A donor with mass ratio 2 in a magnetic field of 4, m = −1, odd in z: a moment bootstrap for the energy, and which identities to add

An electron moves at distance r from a charge 1 fixed at the origin, and at distance ρ from the z axis. Its mass is 2 along z and 1 across, so throughout, the z terms of ∇² and of products of gradients are divided by 2. A magnetic field of strength 4 is parallel to z. In the symmetric gauge, and with spin left out, it adds 4²/8 times the squared distance from the axis, and 4/2 times the angular momentum about it. E is the lowest level with angular momentum −1 about the z axis that is odd in z. In the crystal's effective atomic units
  H = −∇²/2 + V, with V = −1/r − 2 + 2ρ².
A large variational calculation gives E ≈ 1.58944 (computed), and the continuum for this symmetry starts at 2. The task is to prove a lower bound without a basis set.

The configurations are 0 ≤ ρ ≤ r. The lowest state is unique and has no nodes beyond those that its symmetry forces, so it is χ times a function of r and ρ, where χ = (x − iy)z. As ∇²χ = 0, ∇²(χf) = χΔf, where Δf = ∇²f + 2∇χ·∇f/χ. Then
  |∇r|² = 1/2 + ρ²/(2r²), |∇ρ|² = 1, ∇r·∇ρ = ρ/r, Δr = 5/r − ρ²/(2r³), Δρ = 3/ρ.

Let ψ be the lowest state, ⟨X⟩ the mean of X with weight |ψ|², and g = ∇ ln(ψ/χ). For any function f, ⟨f(H − E)⟩ = 0, which after integrating by parts reads
  ⟨f|g|²/2 + f(V − E) − Δf/4⟩ = 0.
For any vector field Y, integrating by parts gives
  ⟨Y·g + div Y/2⟩ = 0,
where div includes the weight |χ|², so that div(h∇v) = ∇h·∇v + hΔv. Here Y and ∇f must stay bounded near the charges, have no jumps, and grow at most like a power, so that no boundary term is left. The bootstrap keeps a few of these identities, forgets that they come from a wave function, and allows any probability distribution of the configuration and of g that satisfies them. The bound is the lowest energy of any allowed distribution. An identity that this distribution already satisfies can't improve it alone. One that it violates may not either, if other distributions tie with it. To prove a bound, add the identities with multipliers, so that f and Y become sums, and κ multiplies the virial theorem, ⟨|g|²/2 − V′/2⟩ = 0, where V′ is the derivative of V with respect to a dilation, which multiplies each term by its degree in length. Completing the square in g gives
  ⟨f(V − E) − κV′/2 − Δf/4 + div Y/2 − |Y|²/(2(f + κ))⟩ ≤ 0, provided that f ≥ 0 and f + κ ≥ 0.
So if the function in these brackets is nowhere negative with E₀ in place of E, then (E − E₀)⟨f⟩ ≥ 0, and E ≥ E₀. “Proved” means that this was verified rigorously for all configurations by Bernstein subdivision. Proved bounds are rounded down, and the gaps and their percentages come from the bounds and E as printed. Limits are for ε → 0⁺, and a vanishing probability can still add to a mean that is large there. The distributions are rounded, so they meet even the kept identities only to within about 3% of their terms.

Each round scans a list of 17 simple identities for single additions, taking each f with its matching Y. It also looks for groups, by adding all the identities up to some degree and, if they gain, dropping the least useful in turn. It sets aside additions that gain too little, are numerically doubtful, or would bring more than 6 new identities or 17 in all. Of the rest it keeps the one with the largest estimate of ln(old gap/new gap)/(n + 1), even if another has a better bound. Here n is the number of identities added, and the gap is to the computed E. Any other additions shown are picked afterwards, and only if their bounds are worse and don't nearly tie. The tests on the distributions also come afterwards, and play no part in the choice.

Start with (1) and (2):
  (1) f = 1: ⟨|g|²⟩/2 − ⟨1/r⟩ − 2 + 2⟨ρ²⟩ − E = 0.
  (2) Y = ∇r: ⟨∇r·g⟩ + 5⟨1/r⟩/2 − ⟨ρ²/r³⟩/4 = 0.
With f = 1 and Y = 0.5∇r, E ≥ −2.1 is proved, which leaves a gap of 3.7 to the computed E.

Round 1. Some of the candidate identities:
  (3) Y = ρ∇ρ: ⟨ρ∇ρ·g⟩ + 2 = 0.
  (4) The virial theorem, from ⟨[H, G]⟩ = 0 for the generator G of dilations: ⟨|g|²⟩/2 − ⟨1/r⟩/2 − 2⟨ρ²⟩ = 0.
Adding identities to those kept so far would give (computed):
  (3): E ≥ 1.1
  (4): no gain (meaning under about 1% of what is left to gain)
Keep (3). With f = 1 and Y = 0.6∇r + 1.61ρ∇ρ, E ≥ 1.12 is proved, which leaves a gap of 0.47.
The allowed distribution with the lowest energy is about this one (computed), which no wave function has:
  probability 0.902 at r = 1, ρ = 1 (perpendicular to the axis), with g = −0.6∇r − 1.61∇ρ
  probability 0.098 at r = 1/ε, ρ = 0 (far away, along the axis), with g = −0.6∇r

Round 2. Some of the candidate identities, tested on this distribution with E = 1.12:
  (4) as above.
    Here the left side is 2.21 − 0.45 − 1.80 ≈ −0.04.
  (5) f = ρ²: ⟨ρ²|g|²⟩/2 − 2 − ⟨ρ²/r⟩ − 2⟨ρ²⟩ + 2⟨ρ⁴⟩ − E⟨ρ²⟩ = 0.
    Here the left side is 2.20 − 2.00 − 0.90 − 1.80 + 1.80 − 1.01 ≈ −1.71.
  (6) Y = ρ²∇r: ⟨ρ²∇r·g⟩ + 7⟨ρ²/r⟩/2 − ⟨ρ⁴/r³⟩/4 = 0.
    Here the left side is −1.99 + 3.16 − 0.23 ≈ 0.94.
  (7) f = r²: ⟨r²|g|²⟩/2 − 11/4 − ⟨r⟩ − 2⟨r²⟩ + 2⟨r²ρ²⟩ − E⟨r²⟩ = 0.
    Here the left side tends to −∞.
  (8) Y = r²∇r: ⟨r²∇r·g⟩ + 3⟨r⟩ + ⟨ρ²/r⟩/4 = 0.
    Here the left side tends to −∞.
  (9) f = r: ⟨r|g|²⟩/2 − 5⟨1/r⟩/4 + ⟨ρ²/r³⟩/8 − 1 − 2⟨r⟩ + 2⟨rρ²⟩ − E⟨r⟩ = 0.
    Here the left side tends to −∞.
  (10) Y = r∇r: ⟨r∇r·g⟩ + 11/4 = 0.
    Here the left side tends to −∞.
Adding identities to those kept so far would give (computed):
  (4): no gain
  (5) and (6): E ≥ 1.29
  (7) and (8): no gain
  (9) and (10): no gain
Keep (5) and (6). Leaving one of them out would give, for example (computed):
  (5) alone: no gain
With f = 1 + 0.1ρ² and Y = (0.45 + 0.4ρ²)∇r + 1.77ρ∇ρ, E ≥ 1.27 is proved, which leaves a gap of 0.32.
The allowed distribution with the lowest energy is about this one (computed), which no wave function has:
  probability 0.607 at r = 1.19, ρ = 1.19 (perpendicular to the axis), with g = −0.89∇r − 1.85∇ρ
  probability 0.38 at r = 1/ε + 0.24, ρ = 0.24 (far away, along the axis), with g = −0.47∇r − 0.422∇ρ
  probability 0.013 at r = 0.05, ρ = 0.05 (perpendicular to the axis), with g = −0.451∇r − 0.088∇ρ

Round 3. Some of the candidate identities, tested on this distribution with E = 1.27:
  (9) as above.
    Here the left side tends to −∞.
  (10) as above.
    Here the left side tends to −∞.
  (4) as above.
    Here the left side is 2.34 − 0.39 − 1.76 ≈ 0.19.
  (7) as above.
    Here the left side tends to −∞.
  (8) as above.
    Here the left side tends to −∞.
  (11) Y = rρ∇ρ: ⟨rρ∇ρ·g⟩ + 2⟨r⟩ + ⟨ρ²/r⟩/2 = 0.
    Here the left side tends to +∞.
  (12) Y = ρ³∇ρ: ⟨ρ³∇ρ·g⟩ + 3⟨ρ²⟩ = 0.
    Here the left side is −2.80 + 2.64 ≈ −0.16.
Adding identities to those kept so far would give (computed):
  (7) and (8): no gain
  (9) and (10): no gain
  (4), (9), (10) and (11): E ≥ 1.580
  (4): E ≥ 1.289
  (12): E ≥ 1.299
Keep (4), (9), (10) and (11). Leaving one of them out would give, for example (computed):
  (4), (9) and (10) alone: E ≥ 1.289
  (9), (10) and (11) alone: E ≥ 1.564
With f = 1 + 2r, Y = (1.5756 + 2.5r)∇r + (4rρ − 0.5454ρ)∇ρ and κ = 0.36, E ≥ 1.5793 is proved, which leaves a gap of 0.010.
One more round was tried, but did not end in a better proved bound.

With 9 identities, the gap is 0.27% of the first one, and 2.5% of the binding energy.